Choosing N-representability conditions beyond P, Q and G: the valence electrons of AlH⁻ at 3.05 Å

AlH⁻, with its nuclei 3.05 Å apart along z. We keep 5 electrons in 7 localized ROHF/cc-pVTZ orbitals of the doublet, and freeze the other 10. Filled in the mean field: 1 = s(Al), 2 = σ(Al–H). Half filled: 3 = px(Al). Empty: 4 = py(Al), 5 = σ*(Al–H), 6 = outer sd(Al), 7 = outer sd′(Al). Outer orbitals lie beyond the valence shells.

H = Σ h_pq E_pq + ½ Σ (pq|rs)(E_pq E_rs − δ_qr E_ps), where E_pq = a_p†a_q + b_p†b_q, and a and b annihilate up and down electrons. Our bounds are for this finite model, defined by these rounded integrals, with h_pq = h_qp, (pq|rs) = (qp|rs) = (rs|pq) and all others zero. Repulsion integrals under 6 were replaced by their mean field. All energies are in millihartree.
h11 = −1161, h22 = −1009, h33 = −881, h44 = −931, h55 = −937, h66 = −636, h77 = −642, h12 = −46, h15 = −67, h16 = −67, h17 = −116, h25 = −5, h26 = 33, h27 = −7, h56 = 31, h57 = −6, h67 = 10
(11|11) = 345, (11|22) = 174, (11|33) = 287, (11|44) = 311, (11|55) = 286, (11|66) = 287, (11|77) = 287, (22|22) = 425, (22|33) = 164, (22|44) = 174, (22|55) = 268, (22|66) = 177, (22|77) = 161, (33|33) = 273, (33|44) = 257, (33|55) = 242, (33|66) = 256, (33|77) = 261, (44|44) = 312, (44|55) = 262, (44|66) = 259, (44|77) = 259, (55|55) = 303, (55|66) = 250, (55|77) = 244, (66|66) = 265, (66|77) = 246, (77|77) = 266
(12|12) = 6, (13|13) = 60, (14|14) = 68, (15|15) = 53, (16|16) = 33, (17|17) = 38, (25|25) = 67, (26|26) = 10, (34|34) = 16, (35|35) = 13, (36|36) = 33, (37|37) = 45, (45|45) = 16, (46|46) = 17, (47|47) = 15, (56|56) = 21, (57|57) = 15, (67|67) = 10
(11|15) = −8, (11|16) = 42, (11|17) = 55, (11|25) = 44, (11|26) = −12, (11|57) = −6, (11|67) = −13, (22|12) = 13, (22|15) = 37, (22|17) = 13, (22|25) = −98, (22|27) = 7, (22|56) = −46, (22|67) = −7, (33|16) = 43, (33|17) = 17, (33|25) = 32, (33|26) = −10, (33|67) = −20, (44|15) = 8, (44|16) = 23, (44|17) = 48, (44|25) = 36, (44|26) = −12, (44|67) = −10, (55|12) = 8, (55|15) = 20, (55|16) = 19, (55|17) = 44, (55|26) = −8, (55|56) = −16, (55|67) = −11, (66|16) = 33, (66|17) = 27, (66|25) = 28, (66|26) = −8, (66|67) = −13, (77|16) = 34, (77|17) = 29, (77|25) = 33, (77|26) = −9, (77|67) = −16
(12|15) = 17, (12|56) = −7, (13|36) = 37, (13|37) = −38, (14|45) = 8, (14|46) = −18, (14|47) = 18, (15|26) = −9, (15|56) = −19, (15|57) = 17, (15|67) = −7, (16|67) = −8, (17|25) = 11, (24|45) = 6, (25|26) = −15, (25|56) = 13, (36|37) = −21

How cheaply can we bound the energy E of the lowest doublet to within 0.7? The variational 2-RDM (two-electron reduced density matrix) lower bound, or bootstrap, is a semidefinite program. Its unknowns are the one- and two-body moments (expectation values), and it minimizes ⟨H⟩ under conditions that the true state meets. The moments that it finds, the minimizer, need not be those of any state. They can be taken real, and averaged over spin rotations and the changes of orbitals' signs that leave H unchanged. For an open shell, averaging over rotations makes the program smaller but the bound weaker. We start with the sum rules ⟨N⟩ = 5, ⟨E_pq N⟩ = 5⟨E_pq⟩ and ⟨S²⟩ = ¾, and with ⟨O†O⟩ ≥ 0 for every O that removes two electrons (the P condition), adds two (Q) or moves one (G). At each step we try further conditions, going on to larger ones, up to a limit, if none gains much. We shortlist them by their results, and from that list keep the cheapest that meets the target, or else the cheapest that gains at least three quarters as much as the best.

For orbital 1, say, α1 = a1†a1, β1 = b1†b1, α1′ = 1 − α1, n1 = E11, m1 = 2 − n1, q1 = n1 − 1, S1 is its spin, and z1, s1 and d1 project on zero, single and double occupation. A configuration lists the number of electrons in each orbital. The upper bound comes from a truncated configuration-interaction (CI) trial state, here multireference CISD (up to two electrons moved from 2210000 or 2010200), at −2961.74. Its main configurations, with their weights rounded down, are 2210000 92.4%, 2010200 2.1%, 0212000 2.0%, 2110100 0.69%, 1210001 0.69%, 1210010 0.64%. We build several such states with the help of full CI, which is affordable here, and pick one with a small error. Full CI also guides the search, by showing how much is left to gain. Numbers are computed in floating point unless they are called proved. Proved bounds are rounded outwards. Unproved energies and gains can be off by 1 in their last digit, as we round them so that they add up. Working uses the printed numbers, an expectation value given without working uses the unrounded moments, and a 0 may be a small number rounded.

Step 1. P, Q and G give −2973.39, which leaves a gap of 11.65. We show a few of the moments, rounded, in units of 10⁻⁴. We mostly pick ones that differ a lot from the trial state's, or that a test below depends on.
moment | meaning | trial state | minimizer
n4 | electrons in py(Al) | 421 | 1291
z1 | s(Al) empty | 288 | 532
z2 | σ(Al–H) empty | 235 | 360
S1·S4 | spin correlation of s(Al) and py(Al) | 0 | 85
S2·S3 | spin correlation of σ(Al–H) and px(Al) | 1 | −521
S3·S5 | spin correlation of px(Al) and σ*(Al–H) | −6 | 224
E41² | a pair from s(Al) to py(Al) | −2803 | −3556
Against the trial state, the minimizer changes the terms of H that move no electrons by +15.9. Among the others, it saves most on moving a pair from s(Al) to py(Al) (−5.1), then an electron from σ(Al–H) to σ*(Al–H) (−5.0), then a pair from s(Al) to σ*(Al–H) (−4.1).

Erdahl's T1 condition is ⟨O†O + OO†⟩ ≥ 0 for any sum O of products of three annihilators. The three-body terms cancel. T2 is like T1, but for products of a creator followed by two annihilators. The negative eigenvalues of the whole T1 matrix, over spin orbitals, add up to −4279 in those units, with most weight on products of the orbitals 235 (20%), 134 (14%), 145 (9%) and 135 (5%). Those of T2 add up to −17760, led by 2†14 (5%), 1†25 (5%), 2†23 (5%) and 1†13 (4%).

To find the numbered tests, we scan thousands of simple inequalities at the minimizer, and pick a few that it breaks, favouring short ones with a large estimated gain.

(1) The spin of σ(Al–H) can't pair fully with px(Al) and py(Al) at once. They have spin j ≤ 1, and its product with a spin ½ is at least −(j + 1)/2. So S2·(S3 + S4) ≥ −s2.
⟨s2 + S2·S3 + S2·S4⟩ = 397 + (−521) + (−233) = −357, which is impossible. The trial state gives 109. Mixing in 357/466 ≈ 77% of the trial state would repair it, so alone it can close at most that much of the gap.

(2) An odd number of electrons in py(Al) leaves a net spin. With Y = n4 − 1 and T = 2 S1 − S4, Y + 2Tz is odd, so its square is at least 1, and averaging over rotations gives 3Y² + 4T² ≥ 3.
⟨Y²⟩ = ⟨1 − n4 + 2 d4⟩ = 10000 − 1291 + 2(346) = 9401
⟨T²⟩ = ⟨3 s1 + ¾ s4 − 4 S1·S4⟩ = 3(55) + ¾(600) − 4(85) = 275
⟨3Y² + 4T² − 3⟩ = 3(9401) + 4(275) − 30000 = −697, which is impossible. The trial state gives 2112. So alone it can close at most 697/2809 ≈ 25% of the gap.

(3) The spin of px(Al) can couple to σ*(Al–H) only while that holds one electron, and S3·S5 is −¾ in a singlet and ¼ in a triplet. So S3·S5 ≤ ¼ s5.
⟨¼ s5 − S3·S5⟩ = ¼(140) − 224 = −189, which is impossible. The trial state gives 31.

T2′ extends T2 by letting each of its two squares add its own single annihilators, on any of the same orbitals, to O. Braces limit O to some orbitals. Three sets in braces give the orbitals for each of O's three factors. Doublet or quartet limits O to that spin. We can ask that a few orbitals have a positive reduced density matrix, with only the electron numbers and spins that the other orbitals can complete. Its higher moments are new unknowns, shared with any other condition on those orbitals.
A condition's cost is its number of Lagrange multipliers: one for an equation or inequality, and r(r + 1)/2 for each spin block with r rows, which makes 3724 for P, Q and G. Its least eigenvalue is that of its matrix at the current minimizer, in the moments' units, with a row for each distinct product of operators. Its gain is the rise in the bound when we add it and solve again. A density matrix has a row for each allowed state. Higher moments are chosen to make the least eigenvalue as large as possible, even where kept conditions share them.
To search for good orbitals for a type of condition, we estimate the gains of many choices, solve with up to three of the most promising, and list the best. Other candidates may just take the orbitals of a numbered test. In all we solve with 17 conditions, and list 10.
condition | cost | least eigenvalue | gain
(2) alone | 1 | – | 0.08
(1) alone | 1 | – | 0.19
density matrix of {3,5} | 15 | −95 | 0.22
(3) for every choice of orbitals | 42 | – | 0.66
density matrix of {2,3,4} | 104 | −16 | 0.29
doublet T2 on {1,7}†{1,7}{3,4} | 136 | −243 | 1.14
T1 on {1,2,4,5} | 220 | −125 | 0.86
doublet T1 on {4}{1,6,7}{2,3,5,6,7} | 351 | −264 | 1.47
T2 on {1,6,7}†{1,7}{3,4} | 378 | −294 | 2.68
T2′ on {1,2,5}†{1,5}{2,5} | 423 | −128 | 1.52
We keep T2 on {1,6,7}†{1,7}{3,4}, and the gap falls to 8.97.

Step 2.
moment | meaning | trial state | minimizer
s3 | px(Al) singly occupied | 10000 | 9397
m2n5 | holes in σ(Al–H) times electrons in σ*(Al–H) | 1034 | 1622
S2·S3 | spin correlation of σ(Al–H) and px(Al) | 1 | −340
S3·S5 | spin correlation of px(Al) and σ*(Al–H) | −6 | 227
E61 | an electron from s(Al) to outer sd(Al) | −219 | −223

The negative eigenvalues of T1 add up to −2710, led by 235 (22%), 125 (11%), 145 (8%) and 134 (6%). Those of T2 add up to −13654, led by 4†25 (5%), 2†14 (4%), 5†25 (4%) and 5†35 (4%).

(4) This tests the spins and occupations of σ(Al–H), px(Al) and σ*(Al–H) with the T1 operators u = a2a3b5 and v = a2b3a5, writing (u,v) for ⟨u†v + vu†⟩.
(u,u) = ⟨α2α3β5 + α2′α3′β5′⟩ = ⟨¼ m2 + ¼ n5 − ¼ m2q3 − ¼ m2n5 + ¼ q3n5 + ⅓ S2·S3 − ⅓ S2·S5 − ⅓ S3·S5⟩ = ¼(1069) + ¼(994) − ¼(253) − ¼(1622) + ¼(17) + ⅓(−340) − ⅓(−109) − ⅓(227) ≈ −101, which is already impossible
(v,v) = ⟨α2β3α5 + α2′β3′α5′⟩ = ⟨¼ m2 + ¼ n5 − ¼ m2q3 − ¼ m2n5 + ¼ q3n5 − ⅓ S2·S3 + ⅓ S2·S5 − ⅓ S3·S5⟩ = ¼(1069) + ¼(994) − ¼(253) − ¼(1622) + ¼(17) − ⅓(−340) + ⅓(−109) − ⅓(227) ≈ 53
(u,v) = ⟨−a3†b5†b3a5⟩ = ⟨⅔ S3·S5⟩ = ⅔(227) ≈ 151
For O = 3u − 2v, (O,O) = 9(−101) + 4(53) − 12(151) = −2509, which is impossible. The trial state gives 883.

(5) While σ*(Al–H) holds one electron, the other orbitals have spin 0 or 1, to make ½ in all. Then S5·S = ½(S² + S5² − (S − S5)²) is ¾ or −¼. So S5·S ≤ ¾ s5.
⟨S5·S⟩ = ⟨¾ s5 + S1·S5 + S2·S5 + S3·S5 + S4·S5 + S5·S6 + S5·S7⟩ = ¾(184) + 13 + (−109) + 227 + 88 + (−21) + 1 = 337
⟨¾ s5 − S5·S⟩ = ¾(184) − 337 = −199, which is impossible. The trial state gives 80. So alone it can close at most 199/279 ≈ 71% of the gap.

(6) W = 2 S2·S5 − 3 S3·S5 vanishes unless σ*(Al–H) has an unpaired electron. If only orbital 2 has one too, W ≥ −3/2, and if only 3 has, W ≥ −¾. If both have, W is −¼ in the quartet and ¼ ± ½√19 in the doublets. So, rounding down, W ≥ −2 s5.
⟨2 s5 + 2 S2·S5 − 3 S3·S5⟩ = 2(184) + 2(−109) − 3(227) = −531, which is impossible. The trial state gives 102.

We solve with 29 conditions, and list 12. From a long list like this one we also drop some at random, but never the best of all.
condition | cost | least eigenvalue | gain
(5) alone | 1 | – | 0.23
(4) with any coefficients | 3 | −194 | 0.23
T1 on {2}{3}{5} | 4 | −203 | 0.23
(5) for every choice of orbitals | 7 | – | 0.39
density matrix of {2,3,5} | 104 | −24 | 0.37
quartet T2 on {1,2,5,6} | 300 | −119 | 0.91
density matrices of all pairs | 315 | −90 | 0.38
density matrices of {1,2,5}, {1,3,5}, {2,3,5} and {3,5,6} | 416 | −24 | 1.82
T2′ on {1,2,5}†{1,5}{2,5} | 423 | −83 | 0.82
doublet T1 on {1,2,3,4,5} | 820 | −240 | 1.50
T1 on {1,2,3,4,5} | 875 | −240 | 1.50
T2′ on {1,2,5,6}†{1,5}{1,2,5} | 898 | −131 | 1.60
We keep the density matrices of {1,2,5}, {1,3,5}, {2,3,5} and {3,5,6}, and the gap falls to 7.15.

Step 3.
moment | meaning | trial state | minimizer
q3 | excess electrons in px(Al) | 0 | −439
s3 | px(Al) singly occupied | 10000 | 9422
q3n4 | excess electrons in px(Al) times electrons in py(Al) | 0 | −636
S3·S4 | spin correlation of px(Al) and py(Al) | 0 | 76
E61 | an electron from s(Al) to outer sd(Al) | −219 | −233

The negative eigenvalues of T1 add up to −1252, led by 134 (10%), 145 (9%), 116 (8%) and 125 (8%). Those of T2 add up to −7540, led by 2†14 (5%), 4†25 (4%), 5†25 (4%) and 1†13 (3%).

(7) While py(Al) holds one electron, the other orbitals have spin 0 or 1, to make ½ in all. Then S4·S = ½(S² + S4² − (S − S4)²) is ¾ or −¼. So S4·S ≤ ¾ s4.
⟨S4·S⟩ = ⟨¾ s4 + S1·S4 + S2·S4 + S3·S4 + S4·S5 + S4·S6 + S4·S7⟩ = ¾(390) + 47 + (−88) + 76 + 67 + 41 + 10 = 445.5
⟨¾ s4 − S4·S⟩ = ¾(390) − 445.5 = −153, which is impossible. The trial state gives 0.

(8) An odd number of electrons in s(Al), px(Al), py(Al) and outer sd(Al) leaves a net spin. With Y = m1 − q3 − n4 − n6 and T = S1 + S3 − S4 + S6, Y + 2Tz is odd, so 3Y² + 4T² ≥ 3.
⟨Y²⟩ = ⟨1 + m1 + n4 + n6 + 2 z1 − s3 + 2 d4 + 2 d6 − 2 m1q3 − 2 m1n4 − 2 m1n6 + 2 q3n4 + 2 q3n6 + 2 n4n6⟩ = 511
⟨T²⟩ = ⟨¾ s1 + ¾ s3 + ¾ s4 + ¾ s6 + 2 S1·S3 − 2 S1·S4 + 2 S1·S6 − 2 S3·S4 + 2 S3·S6 − 2 S4·S6⟩ = 6950
⟨3Y² + 4T² − 3⟩ = 3(511) + 4(6950) − 30000 = −667, which is impossible. The trial state gives 1206.

We solve with 25 conditions, and list 12.
condition | cost | least eigenvalue | gain
(7) alone | 1 | – | 0.28
(7) for every choice of orbitals | 7 | – | 0.28
doublet T2 on {1,5,6,7}†{4}{1,3,5} | 300 | −51 | 0.17
doublet T1 on {1,2}{1,2,5}{1,4,5,6} | 300 | −38 | 0.27
quartet T2 on {1,3,6,7} | 300 | −40 | 0.48
density matrix of {1,3,4,6} | 847 | −3.3 | 1.36
T1 on {1,2,4,5,6} | 875 | −55 | 0.87
T2 on {1,4,5,6}†{1,2}{2,5,6} | 1200 | −78 | 0.61
doublet T1 on {1,4,5,6}{1,2,4,5,7}{2,4,5,6,7} | 2346 | −76 | 1.59
T1 on {1,2,4,5,6,7} | 2695 | −78 | 1.74
quartet T2 on {1,2,3,5,6}†{1,3,5,6,7}{2,3,5,6,7} | 2850 | −77 | 1.37
T1 on {2,4,5}{1,2,3,4}{1,2,5,6,7} | 3181 | −63 | 1.09
We keep the density matrix of {1,3,4,6}, and the gap falls to 5.79.

Step 4.
moment | meaning | trial state | minimizer
m2 | holes in σ(Al–H) | 576 | 911
q3 | excess electrons in px(Al) | 0 | −202
s3 | px(Al) singly occupied | 10000 | 9628
E52 | an electron from σ(Al–H) to σ*(Al–H) | 973 | 1102
E61 | an electron from s(Al) to outer sd(Al) | −219 | −186
Against the trial state, the minimizer changes the terms of H that move no electrons by +13.0. Among the others, it saves most on moving an electron from s(Al) to outer sd(Al) (−4.0), then an electron from σ(Al–H) to σ*(Al–H) (−2.5), then a pair from s(Al) to py(Al) (−1.5).

The negative eigenvalues of T1 add up to −729, led by 125 (11%), 225 (8%), 145 (7%) and 117 (7%). Those of T2 add up to −5360, led by 5†25 (5%), 1†13 (3%), 1†12 (3%) and 2†14 (3%).

We solve with 13 conditions, and list 7.
condition | cost | least eigenvalue | gain
density matrices of all pairs | 315 | −5.9 | 0.00
quartet T2 on {1,2,5,6,7} | 1275 | −53 | 0.85
doublet T1 on {1,2,4,5,6,7} | 2485 | −71 | 1.27
T2′ on {1,2,5,6} | 2928 | −78 | 1.01
T2′ on {1,2,5,7}†{2,5}{1,2,5,6,7} | 3181 | −85 | 1.07
T2′ on {1,2,5,6,7}†{1,2}{1,2,5,6,7} | 4725 | −89 | 1.72
all of T1 | 6958 | −77 | 1.87
We keep T2′ on {1,2,5,6,7}†{1,2}{1,2,5,6,7}, and the gap falls to 4.07.

Step 5.
moment | meaning | trial state | minimizer
n4 | electrons in py(Al) | 421 | 671
q3 | excess electrons in px(Al) | 0 | −182
s3 | px(Al) singly occupied | 10000 | 9635
E52 | an electron from σ(Al–H) to σ*(Al–H) | 973 | 1093
E61 | an electron from s(Al) to outer sd(Al) | −219 | −160

The negative eigenvalues of T1 add up to −478, led by 125 (13%), 117 (11%), 124 (10%) and 116 (8%). Those of T2 add up to −2425, led by 1†13 (5%), 5†25 (4%), 4†25 (4%) and 5†45 (3%).

We solve with 12 conditions, and list 8.
condition | cost | least eigenvalue | gain
density matrices of all pairs | 315 | −6.0 | 0.00
density matrices of {1,2,3,5} and {1,3,6,7} | 1694 | −2.0 | 1.56
quartet T2 on {1,2,3,5,6,7} | 4095 | −26 | 0.28
all of T1 | 6958 | −57 | 1.11
T2′ on {1,2,4,5,6}†{1,2,5}{1,2,4,5,6} | 7705 | −79 | 0.34
doublet T2 on {1,2,4,5,7} | 7875 | −75 | 0.33
quartet T2 | 10878 | −32 | 0.42
T2 on {1,2,5,6,7}†{1,2,4,5,6,7}{1,2,4,5,6,7} | 19140 | −49 | 0.95
We keep the density matrices of {1,2,3,5} and {1,3,6,7}, and the gap falls to 2.51.

Step 6.
moment | meaning | trial state | minimizer
q3 | excess electrons in px(Al) | 0 | −104
s3 | px(Al) singly occupied | 10000 | 9833
m1m2 | holes in s(Al) times holes in σ(Al–H) | 68 | 363
E52 | an electron from σ(Al–H) to σ*(Al–H) | 973 | 1092
E41² | a pair from s(Al) to py(Al) | −2803 | −2997

The negative eigenvalues of T1 add up to −127, led by 245 (20%), 225 (19%), 116 (15%) and 117 (12%). Those of T2 add up to −1200, led by 5†25 (5%), 4†17 (5%), 4†45 (4%) and 4†24 (4%).

We solve with 9 conditions, and list 7.
condition | cost | least eigenvalue | gain
density matrices of all pairs | 315 | −4.2 | 0.01
T1 on {1,2,4,5,6,7} | 2695 | −23 | 0.27
doublet T1 | 6328 | −26 | 0.54
all of T1 | 6958 | −26 | 0.54
quartet T2 | 10878 | −24 | 0.20
T2 on {1,2,5,6,7}†{1,2,4,5,6}{1,2,4,5,6,7} | 18250 | −35 | 0.56
T2′ on {1,2,4,5,6,7} | 30201 | −82 | 1.29
We keep T2′ on {1,2,4,5,6,7}, and the gap falls to 1.22.

In one more step we solve with 4 conditions, but the one that we would keep narrows the gap by only 3%. We stop without it.

These six additions cost 38261, and fall short of the target. Leaving out each addition in turn would lose 0.00, 0.00, 0.55, 0.00, 0.85 and 1.29. For comparison, P, Q and G would leave 6.02 with all of T1 at a cost of 6958, or 0.46 with all of T2′ at a cost of 74781.

For the member of the multiplet with Sz = S, which S₊ annihilates, instead of the average over rotations, P, Q and G alone would cost 10675 and leave an energy gap of 6.18.

For the conditions that we kept, the Lagrange multipliers write H as a constant plus terms with nonnegative expectation values (a sum-of-squares certificate, too long to print). Rounding them and the trial state, checking in exact arithmetic and rounding the result outwards proves −2962.96 ≤ E ≤ −2961.74.
Evaluating the certificate in the trial state shows where the remaining gap is, rounded so as to add up: 0.07 in P, 0.04 in Q, 0.23 in G, 0.13 in the density matrix of {1,3,4,6}, 0.21 in the density matrices of {1,2,3,5} and {1,3,6,7} and 0.54 in T2′ on {1,2,4,5,6,7}. The other conditions have under 0.01 each. Full CI gives −2962.00, so 0.26 of the gap is the trial state's own error.